Weighted Anderson clusters for the spin-(1, 3/2) Heisenberg ladder with unequal legs, and with biquadratic exchange

Each cell n ∈ ℤ has spins aₙ and bₙ of lengths 1 and 3/2 (ħ = 1), and

H = Σₙ [aₙ·aₙ₊₁ + 0.5 bₙ·bₙ₊₁ + 2 aₙ·bₙ − 0.2 (aₙ·aₙ₊₁)² − 0.1 (bₙ·bₙ₊₁)² − 0.4 (aₙ·bₙ)²].

Bound the ground-state energy per cell, e, by sharing each coupling among its copies in a finite cluster, equally and then optimally.

Gaps come from the printed, rounded bounds.

If the translates of K add up to H, then e is at least K's lowest level. All bounds are verified and rounded outwards. On the consecutive sites a₁, b₁, a₂, b₂ (written a₁…b₂), equal shares give

K = a₁·a₂ + (1/2) b₁·b₂ + a₁·b₁ + a₂·b₂ − (1/5) [(a₁·a₂)² + (a₁·b₁)² + (a₂·b₂)²] − (1/10) (b₁·b₂)².

The lowest sectors of K begin at −10.7941 for total spin 0 (3 multiplets), −9.574 for 1 (7), −7.257 for 2 (8) and −4.461 for 3 (6). So e ≥ −10.795.

On b₁…b₃, equal shares give

K = a₂·a₃ + (1/4) (b₁·b₂ + b₂·b₃) + a₂·b₂ + a₃·b₃ − (1/5) [(a₂·a₃)² + (a₂·b₂)² + (a₃·b₃)²] − (1/20) [(b₁·b₂)² + (b₂·b₃)²].

The lowest sectors of K begin at −9.312 for total spin ½ (15 multiplets), −10.2185 for 3/2 (24), −8.832 for 5/2 (24) and −6.712 for 7/2 (18). So e ≥ −10.219.

The lowest multiplet has ⟨b₁·b₂⟩ = −2.25 and ⟨b₂·b₃⟩ = −2.50; ⟨a₂·b₂⟩ = −2.23 and ⟨a₃·b₃⟩ = −2.29; ⟨(b₁·b₂)²⟩ = 7.51 and ⟨(b₂·b₃)²⟩ = 8.16; ⟨(a₂·b₂)²⟩ = 5.40 and ⟨(a₃·b₃)²⟩ = 5.59. To first order, moving part of a positive coupling to a copy with a higher mean, or of a negative coupling to a copy with a lower mean, raises the level, though the joint optimum need not follow this for every copy. Optimizing and rounding gives

K = a₂·a₃ + 0.2 b₁·b₂ + 0.3 b₂·b₃ + 1.5 a₂·b₂ + 0.5 a₃·b₃ − 0.2 (a₂·a₃)² − 0.1 (b₁·b₂)² − 0.2 (a₂·b₂)² − 0.2 (a₃·b₃)².

The lowest sectors of K begin at −9.334 for total spin ½, −10.1911 for 3/2, −8.896 for 5/2 and −7.232 for 7/2. So e ≥ −10.192. This cluster's −10.189 in the table below uses the shares before rounding.

Matrix-product states of bond dimension χ give e ≤ −9.082 (χ = 2), −9.715 (χ = 4), −9.806 (χ = 8), −9.829 (χ = 16), −9.835 (χ = 32) and −9.836 (χ = 48). For 7 of the 10 clusters tried, picked by their results, the table has the lower bound with equal shares, that level's total spin, and the bound with optimized shares. A gap is the distance to −9.836 as a fraction of that bound's depth below the infinite-temperature energy of −833/480.

cluster | spins | states | equal shares | total spin | gap | optimized | gap | time
a₁…b₂ | 4 | 144 | −10.795 | 0 | 12% | −10.795 | 12% | 0.02 s
b₁…b₃ | 5 | 576 | −10.219 | 3/2 | 4.7% | −10.189 | 4.4% | 0.05 s
a₁…b₃ | 6 | 1728 | −10.200 | ½ | 4.5% | −10.089 | 3.1% | 0.5 s
b₁…a₄ | 6 | 1728 | −10.060 | 5/2 | 2.8% | −10.053 | 2.7% | 0.3 s
a₁…a₄ | 7 | 5184 | −10.075 | 3/2 | 3.0% | −10.011 | 2.2% | 0.9 s
a₁…b₄ | 8 | 20736 | −10.160 | 0 | 4.0% | −10.003 (unconverged) | 2.1% | 15 s
b₁…a₅ | 8 | 20736 | −10.059 | 0 | 2.8% | −10.005 | 2.1% | 9 s

So −10.003 ≤ e ≤ −9.836. The lower bound comes from the row a₁…b₄, by a separate certificate that is not printed. Optimized, b₁…a₄ already beats the −10.059 of eight spins with equal shares.

On b₁…a₅, the rounded shares below, listed from left to right, prove e ≥ −10.005. At the optimum, some state of the lowest level gives all copies of a term one mean. The means are uncertified.

term | copies' means at equal shares | new shares | common mean at the optimum | trial state
aₙ·aₙ₊₁ | −0.88, −0.86, −1.03 | 0.3, 0.48, 0.22 | −0.891 | −0.816
bₙ·bₙ₊₁ | −2.59, −2.00, −2.43 | 0.02, 0.27, 0.21 | −2.293 | −2.114
aₙ·bₙ | −2.31, −2.28, −2.28 | 0.41, 1.08, 0.51 | −2.295 | −2.310
(aₙ·aₙ₊₁)² | 1.93, 1.91, 2.09 | −0.08, −0.08, −0.04 | 1.942 | 1.877
(bₙ·bₙ₊₁)² | 8.18, 6.95, 7.79 | −0.03, −0.04, −0.03 | 7.508 | 7.134
(aₙ·bₙ)² | 5.62, 5.55, 5.55 | −0.08, −0.19, −0.13 | 5.591 | 5.637

Periodic rings have the uncertified energies per cell −9.1181 for 3 cells (above [−10.003, −9.836]) and −9.9945 for 4 (inside).

With coupling J on (aₙ·bₙ)², the cluster b₁…b₃ has these rounded best shares. The upper bounds use χ ≤ 16.

J | equal-share bound | shares of bₙ·bₙ₊₁ | aₙ·bₙ | (bₙ·bₙ₊₁)² | (aₙ·bₙ)² | e ≥ | e ≤
−0.2 | −9.144 | 0.25, 0.25 | 1.46, 0.54 | −0.08, −0.02 | −0.1, −0.1 | −9.121 | −8.720
−0.6 | −11.337 | 0.2, 0.3 | 1.6, 0.4 | −0.1, 0 | −0.3, −0.3 | −11.307 | −10.973
−0.8 | −12.487 | 0.25, 0.25 | 1.75, 0.25 | −0.1, 0 | −0.45, −0.35 | −12.453 | −12.143
−1.2 | −14.846 | 0.25, 0.25 | 1.95, 0.05 | −0.1, 0 | −0.7, −0.5 | −14.809 | −14.531